Anticommuting sets for the cluster model in a field on an infinite decorated chain of four sites per cell

Each site has a spin ½ with Pauli matrices X, Y, Z, and a string is a product of these. H is the sum of h over all shifts of the site numbers by multiples of 4. Enclose the ground-state energy per cell, e₀, for
  (a) h = −4Z₁Z₃X₅Z₆Z₉ − 2Z₄Z₅X₆Z₇Z₈ − 3Z₂X₃Z₅ − 2Z₂X₄Z₆ − X₁ − 3X₂ − 3X₃ − X₄
  (b) h = −Z₁Z₃X₅Z₆Z₉ − 2Z₄Z₅X₆Z₇Z₈ − 2Z₂X₃Z₅ − 2Z₂X₄Z₆ − 3Y₁ − 3Y₂ − Y₃ − 2Y₄

Bounds are rounded outwards (lower ones down, upper ones up). Percentages come from the rounded numbers as printed.

(a) Giving each term its own lowest eigenvalue, e₀ ≥ −19. After averaging the state over shifts, a string and its shifts have the same mean. These terms anticommute:
  Z₁Z₃X₅Z₆Z₉ with X₁, X₃, X₆, X₉
  Z₄Z₅X₆Z₇Z₈ with X₄, X₅, X₇, X₈
  Z₂X₃Z₅ with X₂, X₅
  Z₂X₄Z₆ with X₂, X₆
A sum Σ aP of mutually anticommuting strings squares to Σ a², so it is at least −√(Σ a²). Splitting the terms into such groups,
  −3X₂ − 3Z₂X₃Z₅ ≥ −√(9 + 9) = −3√2
  −3X₃ − 4Z₁Z₃X₅Z₆Z₉ ≥ −√(9 + 16) = −5
  −X₄ − 2Z₄Z₅X₆Z₇Z₈ ≥ −√(1 + 4) = −√5
  −X₁ − 2Z₂X₄Z₆ ≥ −3 (term by term)
and e₀ ≥ −8 − 3√2 − √5 ≥ −14.4788.

Putting a = ⟨P⟩ gives Σ⟨P⟩² ≤ 1 on any such set. These inequalities can be added with weights, even where the sets overlap. The weighted sets
  3 × {Z₂X₃Z₅, X₂}
  1 × {Z₂X₃Z₅, X₅}
  3 × {Z₂X₄Z₆, X₂}
  2 × {Z₄Z₅X₆Z₇Z₈, X₄}
  1 × {Z₄Z₅X₆Z₇Z₈, X₇}
  1 × {Z₁Z₃X₅Z₆Z₉, X₁}
  5 × {Z₁Z₃X₅Z₆Z₉, X₃}
add up to 6⟨Z₁Z₃X₅Z₆Z₉⟩² + 3⟨Z₄Z₅X₆Z₇Z₈⟩² + 4⟨Z₂X₃Z₅⟩² + 3⟨Z₂X₄Z₆⟩² + 2⟨X₁⟩² + 6⟨X₂⟩² + 6⟨X₃⟩² + 2⟨X₄⟩² ≤ 16. By Cauchy–Schwarz, with each squared coupling divided by its coefficient in that sum,
  ⟨h⟩² ≤ 16·(16/6 + 4/3 + 9/4 + 4/3 + 1/2 + 9/6 + 9/6 + 1/2) = 556/3,
so e₀ ≥ −13.6138.

For an upper bound, take these blocks side by side (unnormalized, with Z = 1 on ↑), repeated every four sites:
  6|↑↑↑⟩ + |↑↑↓⟩ + 2|↑↓↑⟩ + 6|↓↑↑⟩ + |↓↑↓⟩ − |↓↓↑⟩ on sites 3, 5 and 6, with ⟨X₃⟩ = 70/79, ⟨Z₃⟩ = 3/79, ⟨X₅⟩ = 12/79, ⟨Z₅⟩ = 69/79, ⟨X₆⟩ = ⟨Z₅X₆⟩ = 24/79, ⟨Z₆⟩ = 75/79, ⟨X₃Z₅⟩ = 78/79, ⟨Z₃X₅Z₆⟩ = 36/79
  |↑⟩ + |↓⟩ on site 4, with ⟨X₄⟩ = 1, ⟨Z₄⟩ = 0
A term's mean is the product of its parts' means in the blocks. This gives ⟨h⟩ = −4·(69/79)·(36/79)·(69/79) − 3·(75/79)·(78/79) − 2·(75/79)·(75/79) − 12/79 − 3·(24/79) − 3·(70/79) − 1 ≤ −10.7266.

Hence −13.6138 ≤ e₀ ≤ −10.7266, a gap of 27% of the trial energy's depth below the spectrum's mean (at 0). A ring of 12 sites gives −12.398 (uncertified).

(b) Term by term, e₀ ≥ −16. These terms anticommute:
  Z₁Z₃X₅Z₆Z₉ with Y₁, Y₃, Y₅, Y₆, Y₉
  Z₄Z₅X₆Z₇Z₈ with Y₄, Y₅, Y₆, Y₇, Y₈
  Z₂X₃Z₅ with Y₂, Y₃, Y₅
  Z₂X₄Z₆ with Y₂, Y₄, Y₆
Grouping the terms,
  −3Y₂ − 2Z₂X₃Z₅ ≥ −√(9 + 4) = −√13
  −Y₃ − Z₁Z₃X₅Z₆Z₉ ≥ −√(1 + 1) = −√2
  −2Y₄ − 2Z₂X₄Z₆ ≥ −√(4 + 4) = −2√2
  −3Y₅ − 2Z₄Z₅X₆Z₇Z₈ ≥ −√(9 + 4) = −√13
and e₀ ≥ −3√2 − 2√13 ≥ −11.4538.

The weighted sets
  4 × {Z₂X₃Z₅, Y₂}
  2 × {Z₂X₃Z₅, Y₃}
  3 × {Z₂X₄Z₆, Y₂}
  3 × {Z₂X₄Z₆, Y₄}
  2 × {Z₄Z₅X₆Z₇Z₈, Y₄}
  4 × {Z₄Z₅X₆Z₇Z₈, Y₅}
  3 × {Z₁Z₃X₅Z₆Z₉, Y₁}
add up to 3⟨Z₁Z₃X₅Z₆Z₉⟩² + 6⟨Z₄Z₅X₆Z₇Z₈⟩² + 6⟨Z₂X₃Z₅⟩² + 6⟨Z₂X₄Z₆⟩² + 7⟨Y₁⟩² + 7⟨Y₂⟩² + 2⟨Y₃⟩² + 5⟨Y₄⟩² ≤ 21. By Cauchy–Schwarz,
  ⟨h⟩² ≤ 21·(1/3 + 4/6 + 4/6 + 4/6 + 9/7 + 9/7 + 1/2 + 4/5) = 1303/10,
so e₀ ≥ −11.4150.

For an upper bound, start from the state with Y₁ = Y₂ = Y₃ = Y₄ = 1, repeated every four sites. With c = cos θ and s = sin θ, U = exp(iθG/2) has U†PU = cP + i·sPG if P anticommutes with G. Apply U, with all its repeats, in turn for
  G = Z₂X₃X₅, c₁ = 24/25, s₁ = −7/25
  G = Z₂Z₄Z₆, c₂ = 24/25, s₂ = 7/25
  G = Z₄X₅X₆Z₇Z₈, c₃ = 40/41, s₃ = −9/41
Only products of the fixed strings have nonzero means in the starting state, so ⟨Z₁Z₃X₅Z₆Z₉⟩ = 0, ⟨Z₄Z₅X₆Z₇Z₈⟩ = −c₁s₃ = 216/1025, ⟨Z₂X₃Z₅⟩ = −s₁c₃ = 56/205, ⟨Z₂X₄Z₆⟩ = s₂ = 7/25, ⟨Y₁⟩ = ⟨Y₃⟩ = c₁c₃ = 192/205, ⟨Y₂⟩ = c₁c₂²c₃ = 110592/128125, ⟨Y₄⟩ = c₂c₃² = 1536/1681. This gives ⟨h⟩ = −2·(216/1025) − 2·(56/205) − 2·(7/25) − 3·(192/205) − 3·(110592/128125) − 192/205 − 2·(1536/1681) ≤ −9.6911.

Hence −11.4150 ≤ e₀ ≤ −9.6911, a gap of 18% of the trial energy's depth below the spectrum's mean (at 0). A ring of 12 sites gives −9.788.